Weighted clusters for the transverse-field Ising antiferromagnet on a six-coordinated hexagonal net, J = (1, 1, 0.5), h = 1

Spins 1/2 with Pauli matrices X, Y, Z sit on an infinite six-coordinated hexagonal net. Its 3D cell has six sites (A1 to A6), and A5(−1,−1,0) is A5 shifted by (−1,−1,0) cells. Each cell's 18 bonds form three symmetry classes:
class 1, J₁ = 1: A1–A2, A1–A5(−1,−1,0), A2–A4(−1,0,−1), A3–A5, A3–A6, A4–A6(0,−1,0) (making chains)
class 2, J₂ = 1: A1–A6(0,−1,0), A1–A6(0,−1,−1), A2–A3, A2–A3(0,0,−1), A4–A5, A4–A5(0,0,1) (making chains)
class 3, J₃ = 0.5: A1–A3(0,0,−1), A1–A4, A2–A5(−1,0,−1), A2–A6, A3–A4(0,0,−1), A5–A6(1,0,−1) (making chains)
H = Σ J ZᵢZⱼ − h Σ Xᵢ counts each bond once, with h = 1. Bound the ground-state energy per site, e.

Bounds are rounded outwards (lower ones down, upper ones up). Unless stated otherwise, gaps and percentages come from the printed numbers.

Let z₁, z₂, z₃ be the means of ⟨ZZ⟩ over each class and x that of ⟨X⟩ over the sites. Then e = z₁ + z₂ + 0.5 z₃ − x. A site's X term anticommutes with its half of its bonds, of norm 2.5. Their squares add, so e ≥ −√(1² + 2.5²) ≥ −2.6926.

Any state bounds e from above. These repeat a unit along the given cell vectors, perhaps with commuting or disjoint gates on top, so that interval arithmetic can evaluate them on the infinite lattice.
optimized unit | repeated by | e ≤
six unentangled spins | (1,0,0) (0,1,0) (0,0,1) | −1.6666
six spins with 18 commuting gates exp(−iθSᶻSᶻ), one a bond, in local axes | (1,0,0) (0,1,0) (0,0,1) | −1.6700
one 16-site and one 8-site cluster | (1,1,−2) (1,0,0) (0,1,2) | −1.6687
one 12-site cluster joined by three 4-site gates | (1,0,0) (0,1,1) (0,0,2) | −1.6699

For Anderson's cluster bound, spread one cell's total couplings, 6 for z₁, 6 for z₂, 3 for z₃ and −6 for x, over the matching terms in a cluster, to make an operator W. Averaged over its symmetry copies, ⟨W⟩ = 6e in the ground state, so e ≥ λ/6 for its lowest eigenvalue λ. The weights can be tuned, and other terms added with weights that cancel over equivalent places, since neither changes that average. These are six of 47 clusters tried with tuned weights, each the best trade-off of bound and simplicity in its size range, except IV, picked as a weaker contrast:
I, A1 with four of its six neighbours: A1, A6(0,−1,−1), A5(−1,−1,0), A6(0,−1,0), A2
II, A1 with five of its six neighbours: A1, A6(0,−1,−1), A5(−1,−1,0), A2, A3(0,0,−1), A6(0,−1,0)
III, A1 with its six neighbours and two further sites: A1, A6(0,−1,−1), A5(−1,−1,0), A2, A3(0,0,−1), A6(0,−1,0), A4, A3, A1(0,0,1)
IV, a pentagon with four of its 15 neighbours: A1, A2, A3, A5, A4, A4(0,0,−1), A3(0,0,−1), A6(0,−1,0), A1(0,0,1)
V, a class-1 bond with eight of its nine neighbours and one further site: A1, A2, A3(0,0,−1), A6(0,−1,0), A4, A6(0,−1,−1), A5(−1,−1,0), A3, A6, A4(−1,0,−1), A1(0,0,1)
VI, a class-1 bond with its nine neighbours and one further site: A1, A2, A3(0,0,−1), A6(0,−1,0), A4, A6(0,−1,−1), A5(−1,−1,0), A3, A6, A4(−1,0,−1), A5(−1,0,−1), A1(0,0,1)

The table has certified lower bounds on e, with the number of free weights in brackets. The gap is from a row's best bound to the best trial state's energy, relative to that energy's magnitude, 1.6700.
cluster | sites | bonds by class | equal weights | tuned weights | added pair terms | added three-site terms | gap | seconds
I | 5 | 2+2+1 | −1.9129 | −1.6808 (6) | −1.6780 (10) | none free | 0.48% | <0.1
II | 6 | 2+3+2 | −1.8364 | −1.6773 (9) | −1.6751 (17) | −1.6751 (24) | 0.31% | 0.2
III | 9 | 3+5+4 | −1.8536 | −1.6737 (17) | −1.6713 (59) | not run | 0.078% | 5
IV | 9 | 3+6+4 | −1.8273 | −1.6794 (18) | −1.6770 (74) | not run | 0.42% | 4
V | 11 | 5+5+5 | −1.8028 | −1.6726 (22) | −1.6708 (94) | not run | 0.048% | 45
VI | 12 | 5+6+6 | −1.7930 | −1.6724 (25) | not run | not run | 0.14% | 16
On V, tuned weights close 98% of the gap from −1.8028 and added pair terms 1.4%.

Number the sites of II from 1 to 6. Each row's terms share its weight evenly.
for | terms | equal weight | mean in a ground state of that W | tuned weight
z₁ | 1–3 | 3 | −0.845 | 2.73
z₁ | 1–4 | 3 | −0.886 | 3.27
z₂ | 1–2 | 2 | −0.481 | 2.75
z₂ | 1–6 | 2 | −0.858 | 2.05
z₂ | 4–5 | 2 | −0.380 | 1.2
z₃ | 1–5 | 1.5 | 0.311 | 1.06
z₃ | 2–3 | 1.5 | 0.364 | 1.94
x | 1 | −1 | 0.212 | −3.48
x | 2 | −1 | 0.867 | −0.14
x | 3 | −1 | 0.508 | −0.13
x | 4 | −1 | 0.389 | −1.55
x | 5 | −1 | 0.923 | 0
x | 6 | −1 | 0.500 | −0.7
Equal weights let x be 0.212 on site 1 but 0.923 on the equivalent site 5. Tuning gives these two terms the weights −3.5 and 0, and both means become 0.384 in a mixture of the tuned W's lowest states. With these rounded weights, interval Cholesky factorization proves W ≥ −10.0635, so e ≥ −1.6773.

That optimum still tells apart operators that the lattice makes equivalent. Added terms equalize the sets (a) and (b) in turn, each the best of up to four tried, using three of the eight further free weights.
set | added terms | mean just before its turn | weight
(a) | Y₁Y₂ | 0.095 | 0.4
(a) | Y₁Y₆ | 0.056 | −0.416
(a) | Y₄Y₅ | 0.089 | 0.016
(b) | Y₁Y₃ | 0.088 | 0.344
(b) | Y₁Y₄ | 0.065 | −0.344
The 13 earlier weights are now 4.874, 1.126, 5.145, 0.543, 0.312, 0.219, 2.781, −4.064, −0.677, −0.584, −0.492, −0.004, −0.179. With this rounding, W ≥ −10.0533, so e ≥ −1.6756, a gain of 0.0017. With unrounded weights, the two steps bring 64% and 36% of the gain. The table's −1.6751 comes from a separate certificate, with all 17 free weights tuned to seven decimals.

The best lower bound is the table's entry for V with added pair terms, whose certificate isn't printed. So −1.6708 ≤ e ≤ −1.6700. Diagonalizing 12 sites with periods (1,0,0) (0,1,0) (0,0,2) gives an uncertified −1.6703.

Retuning cluster V, without added terms, at other values of h gives these bounds, beside its uncertified means:
h | e ≥ | z₁ | z₂ | z₃ | x
0.25 | −1.5105 | −0.99 | −0.99 | 0.99 | 0.08
0.5 | −1.5420 | −0.97 | −0.97 | 0.97 | 0.17
0.75 | −1.5955 | −0.93 | −0.93 | 0.93 | 0.26
1.25 | −1.7781 | −0.76 | −0.76 | 0.70 | 0.49
1.5 | −1.9223 | −0.56 | −0.55 | 0.37 | 0.67
2 | −2.3172 | −0.30 | −0.29 | −0.06 | 0.85
Used as a trial state at another h, the original ground state has energy e + (−x)(h − 1), which can't be below that row's bound. Since e ≤ −1.6700, h = 1.25 gives x ≤ (−1.7781 + 1.6700)/(−0.25) ≤ 0.433 and h = 0.75 gives x ≥ (−1.5955 + 1.6700)/0.25 ≥ 0.298.